A one-dimensional atom A₂BC with contact forces

The real line holds two bosons A of mass 3 and charge −1, one particle B of mass 5 and charge 1 and a fixed centre C of charge 1. H = Σpᵢ²/2mᵢ + Σgᵢⱼδ(xᵢ − xⱼ) over six pairs (ħ = 1), with the charges' products g(AA) = 1, g(AB) = −1, g(AC) = −1 and g(BC) = 1. Is A₂BC stable, and where is the bottom E of its spectrum?

Decimal bounds, including those on the margin of stability, are rounded outwards (lower ones down, upper ones up). Percentages come from the printed bounds.

A pair of reduced mass μ has the cusp exp(−κ|x|), with κ = −μg: κ(AA) = −1 × 3/2 = −3/2, κ(AB) = 1 × 15/8 = 15/8, κ(AC) = 1 × 3 = 3 and κ(BC) = −1 × 5 = −5. So AB is bound at −½ × 15/8 × 1 = −15/16 and AC is bound at −½ × 3 × 1 = −3/2.

Share each particle's kinetic energy equally among its attractive pairs (two for A, two for B), which then have reduced masses μ(AB) = 15/4 and μ(AC) = 6. Dropping the AA and BC repulsion leaves E ≥ −Σμg²/2 = −39/4 = −9.7500.

Barta: E is at least the least Hψ/ψ of any positive ψ. The product ψ of the six cusps cancels every δ, and decays in each gap at the rate a = Σκ of the pairs spanning it. With vᵢ = −∂ᵢ ln ψ/mᵢ, the six orderings up to reflection have
ordering | a | v | Hψ/ψ = −Σ½mv²
AABC | 27/8, 39/4, 1 | −9/8, −17/8, 7/4, 0 | −243/128 − 867/128 − 245/32 = −1045/64
AACB | 27/8, 39/4, −5/4 | −9/8, −17/8, 0, −1/4 | −243/128 − 867/128 − 5/32 = −565/64
ABAC | 27/8, −13/8, 1 | −9/8, 1, −7/8, 0 | −243/128 − 5/2 − 147/128 = −355/64
ABCA | 27/8, −13/8, 27/8 | −9/8, 1, 0, 9/8 | −243/128 − 5/2 − 243/128 = −403/64
ACAB | 27/8, −13/8, −5/4 | −9/8, 0, −1/8, −1/4 | −243/128 − 3/128 − 5/32 = −133/64
BAAC | −5/4, −13/8, 1 | 1/4, 1/8, −7/8, 0 | −5/32 − 3/128 − 147/128 = −85/64
The least value, in AABC, proves E ≥ −1045/64 ≥ −16.3282. The rate between AB and AC is −13/8, so ψ is not normalizable and is no trial state.

The v need not be a gradient. Squaring ∂ᵢ + mᵢvᵢ proves E ≥ −max Σ½mv² whenever the separation speeds of two neighbours, before and after their exchange, add up to at least −2g: −2 for AA, 2 for AB, 2 for AC and −2 for BC. The centre C keeps v = 0. The optimum rounds to this, with v reversed and negated in mirror images.
ordering | v | Σ½mv²
AABC | −0.24, −1.24, 0.89, 0 | 4.37305
AACB | −0.6, −1.6, 0, 0 | 4.38
ABAC | −1.31, −0.63, −0.76, 0 | 4.4328
ABCA | −0.92, 0.56, 0, 1.24 | 4.36
ACAB | −1.17, 0, 0.4, 0.92 | 4.40935
BAAC | −1.15, 0.17, −0.83, 0 | 4.38295
In ABCA, for instance, AB has 1.48 + 0.52 = 2 with BACA, BC has −0.56 − 0.56 = −1.12 with ACBA and CA has 1.24 + 0.76 = 2 with ABAC. Hence E ≥ −4.4328.

For an upper bound, let the rate in a gap depend freely on the two groups that it separates: a = 3.2 for A–ABC, 2.4 for B–A₂C, 4.5 for C–A₂B, 8.3 for A₂–BC and 2.1 for AB–AC.
ordering | probability, rounded to sum to 1 | v | Σ½mv² | contacts Σga
AABC | 0.0399 | −16/15, −1.7, 0.76, 0 | 7.486 | 3.2 − 8.3 + 4.5 = −0.6
AACB | 0.0748 | −16/15, −1.7, 0, 0.48 | 6.618 | 3.2 − 8.3 + 2.4 = −2.7
ABAC | 0.1577 | −16/15, 0.22, −0.8, 0 | 2.788 | −3.2 − 2.1 − 4.5 = −9.8
ABCA | 0.2217 | −16/15, 0.22, 0, 16/15 | 3.534 | −3.2 + 2.1 − 3.2 = −4.3
ACAB | 0.2957 | −16/15, 0, −0.1, 0.48 | 2.298 | −3.2 − 2.1 − 2.4 = −7.7
BAAC | 0.2102 | −0.48, 0.1, −0.8, 0 | 1.551 | −2.4 + 2.1 − 4.5 = −4.8
The unrounded entries give E ≤ −2.9879, and sums of 3, 8 and 24 such functions, with identical particles told apart and then symmetrized, give −3.1177, −3.2206 and −3.2572 (1.4 s).

Against E ≤ −3.2572, relative gaps are 199% for shared kinetic energy, 401% for Barta and 35% for the unrounded v, whose bound is −4.3844 (20 ms). Dropping the AA repulsion lowers that to −5.723. Dropping the BC repulsion lowers that to −4.931. Uncertified, the optimum's multipliers (and the trial state) give probability 0.176 (0.287) to ACAB, 0.290 (0.219) to ABCA and 0.117 (0.166) to ABAC, the trial state's three likeliest orderings, while ⟨δ⟩ is 0.83 (0.88) for AA, 2.08 (1.62) for AB, 2.72 (2.40) for AC and under 0.01 (0.66) for BC.

The same bound on the fragments gives thresholds of at least −2.7632 for A + ABC, −39/16 for AB + AC, at least −2.0834 for B + A₂C, at least −1.5429 for C + A₂B and 0 for A₂ + BC. So A₂BC is stable, by at least 0.4940, or about 15% of |E|.